Thermal correlation of the spin-½ transverse-field Ising antiferromagnet on the triangular lattice at T = 8

The infinite triangular lattice has a site at each integer (x,y). Bonds join sites that differ by (1,0), (0,1) or (1,−1). Each site has Pauli matrices X, Y, Z, and H is the sum of XᵢXⱼ over bonds and −Zᵢ over sites. Bound ⟨X₁X₂⟩, where spin 1 is on the site at (0,0) and spin 2 is on the site at (1,0), in any equilibrium state at temperature T = 8 that has all of H's symmetries.

Bounds are rounded outwards (lower ones down, upper ones up), and the gaps between them come from the printed numbers.

In equilibrium no local operator a can lower the free energy, which gives the energy–entropy balance ⟨a†[H,a]⟩/T ≥ ⟨a†a⟩ ln(⟨a†a⟩/⟨aa†⟩). The right side is convex, and so at least its tangent (1 + t)⟨a†a⟩ − c⟨aa†⟩ whenever c ≥ eᵗ.

Number the nearby sites 3 = (−1,0), 4 = (0,1), 5 = (0,−1), 6 = (1,−1), 7 = (−1,1), 8 = (2,0), 9 = (1,1), 10 = (2,−1). Then [H, X₁] = −2iY₁ and [H, Z₁] = −2iY₁X₂ − 2iY₁X₃ − 2iY₁X₄ − 2iY₁X₅ − 2iY₁X₆ − 2iY₁X₇, and so on. Symmetry, with complex conjugation, reduces the averages needed below to m₁ = ⟨X₁X₂⟩. Each inequality is scaled to whole numbers.

For a lower bound:
The positive operator (1 + X₂X₄)(1 + X₁X₄) gives 1 + 3m₁ ≥ 0.
So m₁ ≥ −1/3.

For an upper bound:
a = Z₂ has ⟨a†a⟩ = 1, ⟨aa†⟩ = 1 and ⟨a†[H,a]⟩ = −12m₁, and with t = 0, c = 1 gives −m₁ ≥ 0.
So m₁ ≤ 0.

Imposing this for every a on k connected sites, at 12 equally spaced t up to ±0.6875, with stationarity and positive density matrices on k + 1 sites, is a semidefinite program. Gaps are relative to the size of the last interval's midpoint, −0.114.
k | shapes of k sites | unknown averages | m₁ ≥ | m₁ ≤ | gap | time
1 | 1 | 4 | −0.999 | 0.002 | 878% | 0.09 s
2 | 1 | 23 | −0.334 | −0.049 | 250% | 0.2 s
3 | 3 | 168 | −0.163 | −0.064 | 87% | 4 s

At k = 3, the range is [−0.334, 0.975] without the balance inequalities, [−0.319, −0.063] with only the negative t, [−0.163, −0.058] with only the positive t, and [−0.170, −0.063] with four t up to ±0.5625. Leaving out stationarity gives [−0.164, −0.063]. At other temperatures, with the t spaced to suit, it is [−0.034, −0.025] at T = 32, [−0.072, −0.043] at T = 16, [−0.290, −0.082] at T = 4 and [−0.326, −0.097] at T = 2.